The monomer–dimer gas on a three-dimensional net with coordination 5, 6 and 7

The infinite net has sites A, B, C and D in each cell (r₁,r₂,r₃). The bonds are A–A(0,0,1), A–B, A–C, A–C(0,−1,0), A–D(0,−1,0), B–B(0,0,1), B–C, B–D, B–D(0,−1,0), C–D, C–D(1,0,0), D–D(0,0,1) and their translates, where a bare letter means cell 0. Dimers cover bonds, no two sharing a site, with activity z = 1. Bound the pressure p = lim (ln Z)/N per site.

Bounds are rounded outwards (lower ones down, upper ones up). Gaps and percentages come from the printed numbers.

By Heilmann–Lieb the matching polynomial's roots are real, with squares x ≤ 4(7 − 1) = 24. So p is the mean of g(x) = ½ ln(1 + x), whose derivatives alternate in sign. By Godsil, ⟨xᵏ⟩ counts closed walks of length 2k on the tree of self-avoiding paths.

From A, the paths of 1, 2, … steps number 6, 29, 142, 690, 3294, and the closed walks of 2, 4, … steps 6, 6² + 3×5 + 2×4 + 6 = 65, 6³ + 2×6×29 + 3×5² + 2×4² + 6² + 142 = 849, then 12208 and 186227.
From B, the paths of 1, 2, … steps number 6, 31, 152, 720, 3400, and the closed walks of 2, 4, … steps 6, 6² + 3×5 + 4 + 2×6 = 67, 6³ + 2×6×31 + 3×5² + 4² + 2×6² + 152 = 903, then 13342 and 208145.
From C, the paths of 1, 2, … steps number 5, 27, 133, 642, 3054, and the closed walks of 2, 4, … steps 5, 5² + 3×5 + 2×6 = 52, 5³ + 2×5×27 + 3×5² + 2×6² + 133 = 675, then 9747 and 149782.
From D, the paths of 1, 2, … steps number 7, 35, 167, 792, 3750, and the closed walks of 2, 4, … steps 7, 7² + 3×5 + 2×4 + 2×6 = 84, 7³ + 2×7×35 + 3×5² + 2×4² + 2×6² + 167 = 1179, then 17867 and 283520.
With four rings of 3 bonds per cell, the mean first departs from that on the tree of all non-reversing paths at k = 3: 1815/2 − 6×4/4 = 1803/2.

For k = 0, 1, …, the moments mₖ = ⟨xᵏ⟩ begin 1, 6, 67, 1803/2, 13291, 413837/2, 6679913/2, 55317121. The means of (24 − x)xᵏ begin 18, 77, 1413/2, 8345, 224131/2, 3252175/2.

A Gauss, Radau or Lobatto rule replaces the spectrum by a few weighted nodes with the same moments up to order K, fixing none, one or both ends of x's range as nodes. The others are the roots of a polynomial that is orthogonal under the weight which vanishes at those ends. The rule integrates a Hermite interpolant of g, whose remainder has one sign, so rules with a node at 0 give lower bounds and the others upper bounds.
K = 1: Lobatto gives (3/4) g(0) + (1/4) g(24), so p ≥ 0.402.
   Gauss gives g(6), so p ≤ 0.973.
K = 2: Radau gives (31/67) g(0) + (36/67) g(67/6), so p ≥ 0.671.
   Radau gives (324/355) g(77/18) + (31/355) g(24) ≈ 0.759 + 0.141, so p ≤ 0.900.
K = 3: Lobatto gives 0.4003 g(0) + 0.5661 g(1413/154) + (230/6849) g(24) ≈ 0 + 0.6567 + 0.0540, so p ≥ 0.710.
   Gauss, from the roots of 62x² − 999x + 1840, gives 0.6732 g(2.121) + 0.3268 g(13.99) ≈ 0.3831 + 0.4424, so p ≤ 0.826.
K = 4: Radau, from the roots of 3680x² − 77382x + 311179, gives 0.3003 g(0) + 0.4829 g(5.417) + 0.2168 g(15.61) ≈ 0 + 0.4488 + 0.3046, so p ≥ 0.753.
   Radau, from the roots of 27152x² − 383238x + 573691, gives 0.61313 g(1.7023) + 0.37355 g(12.41) + 0.013320 g(24) ≈ 0.3048 + 0.4849 + 0.0214, so p ≤ 0.812.
K = 5: Lobatto, from the roots of 573691x² − 10933204x + 38141003, gives 0.2731 g(0) + 0.4625 g(4.598) + 0.2591 g(14.46) + 0.005299 g(24) ≈ 0 + 0.3983 + 0.3547 + 0.0085, so p ≥ 0.761.
   Gauss, from the roots of 186894x³ − 4839992x² + 30467016x − 27007573, gives 0.4902 g(1.057) + 0.3565 g(8.238) + 0.1533 g(16.60) ≈ 0.177 + 0.396 + 0.220, so p ≤ 0.793.

Gaps are relative to the last row's midpoint, p ≈ 0.780, and K = 9 is skipped.
K | p ≥ | p ≤ | gap/p
6 | 0.772 | 0.790 | 2.3%
7 | 0.7742 | 0.7838 | 1.2%
8 | 0.7772 | 0.7827 | 0.71%
10 | 0.7788 | 0.7807 | 0.24%
11 | 0.7790 | 0.7802 | 0.15%
These rules and 11 exact moments took 5 s. The Mayer series begins 3 − 67/4 + 601/4 − 13291/8 ≈ −1525, with growing terms. Over a range of z, K = 8 gives:
z | p ≥ | p ≤
1/4 | 0.38150 | 0.38162
1/2 | 0.5613 | 0.5624
1 | 0.7772 | 0.7827
2 | 1.020 | 1.039
4 | 1.282 | 1.326
10 | 1.644 | 1.741

The covered share of the sites is ρ = ⟨zx/(1 + zx)⟩. Its derivatives in x alternate too, and the rules without the top node are Padé approximants. These are the first few.
ρ ≤ 6z/(1 + 6z) ≤ 0.8572
ρ ≥ 36z/(6 + 67z) ≥ 0.4931
ρ ≤ (372z + 1840z²)/(62 + 999z + 1840z²) ≤ 0.7625
ρ ≥ (22080z + 217732z²)/(3680 + 77382z + 311179z²) ≥ 0.6113
ρ ≤ (1121364z + 16518054z² + 27007573z³)/(186894 + 4839992z + 30467016z² + 27007573z³) ≤ 0.7144
K = 11 gives 0.6741 ≤ ρ ≤ 0.6800. The Bethe approximation, which ignores rings, gives p ≈ 0.7814, and that lies 0.15% of p above the upper bound.